A sum of squares for free fermions on a graph of eight sites and ten bonds

The c are fermion operators, and n = c†c. There are N particles. Enclose the lowest eigenvalue E₀ of
  H = −n₂ − 2n₄ − n₆ − (3c†₁c₂ + 2c†₁c₃ + 2c†₂c₄ + 3c†₃c₄ + 2c†₃c₅ + 2c†₄c₆ + 3c†₄c₇ + 2c†₅c₇ + 3c†₆c₈ + 2c†₇c₈ + h.c.); N = 6

Bounds are rounded outwards (lower ones down, upper ones up). Unless stated otherwise, percentages come from the rounded numbers as printed.

The aim is to write the energy as a constant plus squares A†A, whose means cannot be negative. H is unchanged by complex conjugation and the site permutation (1 8)(2 6)(3 7). Average the ground state over the group that these generate, and write ≃ between operators that then have equal means. Then H ≃ −2n₂ − 2n₄ − 12c†₁c₂ − 8c†₁c₃ − 8c†₂c₄ − 12c†₃c₄ − 8c†₃c₅. Take
  A₁ = 6c₁ − 6c₂ − 7c₃ + 5c₄ + 3c₅ − 3c₇
    A₁†A₁ = 36n₁ + 36n₂ + 49n₃ + 25n₄ + 9n₅ + 9n₇ − (36c†₁c₂ + 42c†₁c₃ − 30c†₁c₄ − 18c†₁c₅ + 18c†₁c₇ − 42c†₂c₃ + 30c†₂c₄ + 18c†₂c₅ − 18c†₂c₇ + 35c†₃c₄ + 21c†₃c₅ − 21c†₃c₇ − 15c†₄c₅ + 15c†₄c₇ + 9c†₅c₇ + h.c.) ≃ 36n₁ + 36n₂ + 58n₃ + 25n₄ + 9n₅ − 72c†₁c₂ − 84c†₁c₃ + 60c†₁c₄ + 36c†₁c₅ − 36c†₁c₇ + 84c†₂c₃ − 60c†₂c₄ − 36c†₂c₅ + 36c†₂c₇ − 100c†₃c₄ − 60c†₃c₅ + 42c†₃c₇ + 30c†₄c₅
  A₂ = 3c†₃ + 6c†₄ + 6c†₆ + 2c†₇ + 3c†₈
    A₂†A₂ = 94 − 9n₃ − 36n₄ − 36n₆ − 4n₇ − 9n₈ − (18c†₃c₄ + 18c†₃c₆ + 6c†₃c₇ + 9c†₃c₈ + 36c†₄c₆ + 12c†₄c₇ + 18c†₄c₈ + 12c†₆c₇ + 18c†₆c₈ + 6c†₇c₈ + h.c.) ≃ 94 − 9n₁ − 36n₂ − 13n₃ − 36n₄ − 36c†₁c₂ − 12c†₁c₃ − 36c†₁c₄ − 18c†₁c₇ − 24c†₂c₃ − 72c†₂c₄ − 36c†₂c₇ − 60c†₃c₄ − 12c†₃c₇
  A₃ = 5c†₃ + 4c†₄ + 2c†₅ − 9c†₆ − 9c†₈
    A₃†A₃ = 207 − 25n₃ − 16n₄ − 4n₅ − 81n₆ − 81n₈ − (20c†₃c₄ + 10c†₃c₅ − 45c†₃c₆ − 45c†₃c₈ + 8c†₄c₅ − 36c†₄c₆ − 36c†₄c₈ − 18c†₅c₆ − 18c†₅c₈ + 81c†₆c₈ + h.c.) ≃ 207 − 81n₁ − 81n₂ − 25n₃ − 16n₄ − 4n₅ − 162c†₁c₂ + 72c†₁c₄ + 36c†₁c₅ + 90c†₁c₇ + 72c†₂c₄ + 36c†₂c₅ + 90c†₂c₇ − 40c†₃c₄ − 20c†₃c₅ − 16c†₄c₅
  A₄ = c†₄ + 8c†₅ + 10c†₇ + 5c†₈
    A₄†A₄ = 190 − n₄ − 64n₅ − 100n₇ − 25n₈ − (8c†₄c₅ + 10c†₄c₇ + 5c†₄c₈ + 80c†₅c₇ + 40c†₅c₈ + 50c†₇c₈ + h.c.) ≃ 190 − 25n₁ − 100n₃ − n₄ − 64n₅ − 100c†₁c₃ − 10c†₁c₄ − 80c†₁c₅ − 20c†₃c₄ − 160c†₃c₅ − 16c†₄c₅
  (Σn − 6) ≃ −6 + 2n₁ + 2n₂ + 2n₃ + n₄ + n₅, whose mean is 0
Let W = 2A₁†A₁ + 7A₂†A₂ + 2A₃†A₃ + 2A₄†A₄ + 116(Σn − 6), and compare it with the energy term by term:
operator | coefficient in W | in 60H
c†₁c₂ | 2·(−72) + 7·(−36) + 2·(−162) = −720 | −720
c†₁c₃ | 2·(−84) + 7·(−12) + 2·(−100) = −452 | −480
c†₂c₄ | 2·(−60) + 7·(−72) + 2·72 = −480 | −480
c†₃c₄ | 2·(−100) + 7·(−60) + 2·(−40) + 2·(−20) = −740 | −720
c†₃c₅ | 2·(−60) + 2·(−20) + 2·(−160) = −480 | −480
n₂ | 2·36 + 7·(−36) + 2·(−81) + 116·2 = −110 | −120
n₄ | 2·25 + 7·(−36) + 2·(−16) + 2·(−1) + 116 = −120 | −120
n₁ | 2·36 + 7·(−9) + 2·(−81) + 2·(−25) + 116·2 = 29 | 0
c†₁c₄ | 2·60 + 7·(−36) + 2·72 + 2·(−10) = −8 | 0
c†₁c₅ | 2·36 + 2·36 + 2·(−80) = −16 | 0
c†₁c₇ | 2·(−36) + 7·(−18) + 2·90 = −18 | 0
c†₂c₃ | 2·84 + 7·(−24) = 0 | 0
c†₂c₅ | 2·(−36) + 2·36 = 0 | 0
c†₂c₇ | 2·36 + 7·(−36) + 2·90 = 0 | 0
n₃ | 2·58 + 7·(−13) + 2·(−25) + 2·(−100) + 116·2 = 7 | 0
c†₃c₇ | 2·42 + 7·(−12) = 0 | 0
c†₄c₅ | 2·30 + 2·(−16) + 2·(−16) = −4 | 0
n₅ | 2·9 + 2·(−4) + 2·(−64) + 116 = −2 | 0
1 | 7·94 + 2·207 + 2·190 + 116·(−6) = 756 | 0
So 60H ≃ W − 756 − 29n₁ − 10n₂ − 7n₃ + 2n₅ − 28c†₁c₃ + 8c†₁c₄ + 16c†₁c₅ + 18c†₁c₇ + 20c†₃c₄ + 4c†₄c₅. As ⟨W⟩ ≥ 0 and products of n's have means in [0, 1] and the other terms in [−½, ½], E₀ ≥ (−756 − 29 − 10 − 7 − 14 − 4 − 8 − 9 − 10 − 2)/60 = −14.15.

For an upper bound, take the product (unnormalized; a ket lists its sites' occupations, and its own creation operators stand in the order of those sites):
  3|1110⟩ + 5|1101⟩ − 4|1011⟩ − 6|0111⟩ on sites 1, 2, 3 and 5, with ⟨c†₁c₂⟩ = 12/43, ⟨c†₁c₃⟩ = 15/43, ⟨c†₃c₅⟩ = 15/86, ⟨n₂⟩ = 35/43
  7|1110⟩ + 7|1101⟩ − 6|1011⟩ − 5|0111⟩ on sites 4, 6, 7 and 8, with ⟨c†₄c₆⟩ = 10/53, ⟨c†₄c₇⟩ = 35/159, ⟨c†₆c₈⟩ = 14/53, ⟨c†₇c₈⟩ = 49/159, ⟨n₄⟩ = 134/159, ⟨n₆⟩ = 41/53
The blocks are created one after another. Between two of them, hopping has mean 0, and densities are independent. This gives −6·(12/43) − 4·(15/43) − 4·(15/86) − 4·(10/53) − 6·(35/159) − 6·(14/53) − 4·(49/159) = −59212/6837 from the hopping and −35/43 − 2·(134/159) − 41/53 = −22378/6837 from the site terms. So ⟨H⟩ ≤ −11.9335.

Hence −14.15 ≤ E₀ ≤ −11.9335, a gap of 26% of the energy that the trial state gains by hopping (8.661). Numerically (uncertified) E₀ ≈ −13.1583, so the upper bound has 55% of the slack. Of the unrounded lower bound's slack in the ground state, in shares rounded to add up, the squares in turn hold 5%, 1%, under 1%, 1%, and the leftover terms 93%.